Local-energy lower bounds in the M = 0⁺ sector of charges −2, −1, +3 with masses 6, 1, ∞ in a plane

Particles 1, 2 and 3 have charges −2, −1, +3 and masses 6, 1, ∞, and move in a continuous plane, with 1/r potentials. With ħ = 1,
H = p₁²/12 + p₂²/2 − 6/r₁ − 3/r₂ + 2/r₁₂,
where r₁ and r₂ are measured from particle 3.
The M = 0⁺ sector has angular momentum 0 and even parity under reflection. Its continuum starts at E∞ = −432, the 1s energy of the pair (1, 3). Bound the bottom E₁ of its spectrum from below without knowing any higher level, with gaps relative to the binding energy B = E∞ − E₁.

Bounds and the final range are rounded outwards (lower ends down, upper ends up). Gaps come from the printed numbers.

Barta's inequality. Take φ = exp(−S), which needn't be normalizable. Writing ψ = φf gives ⟨H⟩ = ∫ |φ|² Σᵢ|∇ᵢf|²/(2mᵢ) + ⟨Hφ/φ⟩, so E₁ is at least the infimum of the local energy Hφ/φ = V + Σᵢ(ΔᵢS − |∇ᵢS|²)/(2mᵢ). The poles of the potential V cancel if S's slope in each distance is exactly that pair's reduced mass times its attraction, divided by ½ (in a plane), here 6 × 6/0.5, 1 × 3/0.5 and −(6/7) × 2/0.5. That gives S₀ = 72r₁ + 6r₂ − (24/7)r₁₂ and, with θᵢ the angle at particle i,
Hφ/φ = −3198/7 + (288/7) cos θ₁ + (144/7) cos θ₂.
This is least on a straight line, since a stationary triangle would need all three cosines' coefficients to share a strict sign. With particle 1, 2 or 3 in the middle it is −3342/7, −3054/7 or −2766/7, so E₁ ≥ −3342/7. Dropping the repulsion gives −450, which is better. From above, 111 Hylleraas terms give E₁ ≤ −434.0550, which sets the scale B ≈ 2.055.

Cubic corrections. Take S = S₀ + P/(ℓ² + r₁² + r₂²) with ℓ = 0.04, where the cubic P leaves those slopes unchanged wherever two particles meet. Hφ/φ is concave in P, so the best P solves a convex problem. Its terms were dropped one at a time, always the one least missed on a sample of triangles. The table admits them in the reverse order, and gives the best bound so far:
term added | E₁ ≥ | gap/B
r₂(r₁² − r₁₂²) | −3342/7 | 21
r₁₂² | −467.6 | 16
r₁³ | −441.55 | 3.6
r₂³ | −439.84 | 2.8
[r₁r₂(r₁ + r₂ − r₁₂) + r₁₂(r₁² + r₂²)/2] | −439.07 | 2.4
r₁₂³ | −438.66 | 2.2
r₁(r₂² − r₁₂²) | −437.01 | 1.4
r₂² | −436.69 | 1.3
r₁² | −436.23 | 1.1
r₁₂(r₁² − r₂²) | −436.23 | 1.1
With all the terms, ℓ = 0.01 gives −437.98, ℓ = 0.08 gives −437.57 and ℓ = 0.2 gives −442.34.

Certificates. Clearing denominators turns Hφ/φ − E into a polynomial of degree 11, and its Bernstein coefficients are checked to be nonnegative on boxes of size and shape that cover all triangles, however large. With P's coefficients rounded, which can cost a little,
P = 0.029r₁₂² − 6.1r₁³ − 1.7r₂(r₁² − r₁₂²) proves E₁ ≥ −441.77;
P = 0.0298r₁₂² − 4.44r₁³ − 2.59r₂³ − 1.46r₁₂³ − 1.25r₁(r₂² − r₁₂²) − 3.21r₂(r₁² − r₁₂²) + 2.75[r₁r₂(r₁ + r₂ − r₁₂) + r₁₂(r₁² + r₂²)/2] proves E₁ ≥ −437.02. On a few triangles, the local energy of S₀ compares as follows with that for the last P, whose three parts use the unrounded slopes:
r₁, r₂, r₁₂ | Hφ/φ for S₀ | S's three slopes | V | terms linear in S | quadratic term | Hφ/φ
0.01, 0.02, 0.02 | −428.6 | 71.5, 5.53, −2.17 | −650.0 | 668.4 | −426.9 | −408.5
0.01, 0.02, 0.03 | −395.1 | 71.5, 6.19, −2.20 | −683.33 | 708.55 | −408.46 | −383.24
0.01, 0.05, 0.04 | −477.4 | 71.9, 3.84, −0.710 | −610.000 | 629.662 | −443.846 | −424.184
0.01, 0.05, 0.06 | −395.1 | 71.7, 4.61, −0.865 | −626.7 | 619.2 | −424.9 | −432.4
0.02, 0.01, 0.01 | −436.3 | 69.9, 5.98, −2.74 | −400.0 | 422.9 | −413.8 | −390.9
0.04, 0.05, 0.01 | −477.4 | 69.7, 5.07, −2.64 | −10.0 | 53.9 | −439.4 | −395.5
0.05, 0.02, 0.04 | −425.2 | 67.5, 6.84, −1.93 | −220.0 | 245.2 | −389.3 | −364.1
0.06, 0.08, 0.1 | −415.7 | 68.6, 5.61, −0.923 | −117.5 | 100.8 | −397.8 | −414.5

What holds the cubic bound down at ℓ = 0.04. The dual optimum (uncertified) is a distribution over the triangles where Hφ/φ is least. Each row merges nearby triangles and shows the heaviest:
weight | r₁, r₂, r₁₂
75% | infinitely large, as 0.01 : 1.00 : 0.99
17% | 0.0161, 0.0666, 0.0757
5% | ≈ 0, 0.0516, 0.0516 (flat)
2% | 0.0159, 0.0159, ≈ 0 (flat)
1% | all others

Higher degrees. Take S = S₀ + P/(ℓ² + r₁² + r₂²)ⁿ, with P of degree 2n + 1 and ℓ from a coarse scan:
n | coefficients | ℓ | E₁ ≥ | gap/B | seconds
1 | 10 | 0.04 | −436.23 | 1.1 | 0.8
2 | 40 | 0.04 | −434.333 | 0.14 | 7
3 | 98 | 0.04 | −434.1371 | 0.040 | 50
So −434.1371 ≤ E₁ ≤ −434.0550. The binding energy lies between 2.0550 and 2.1371.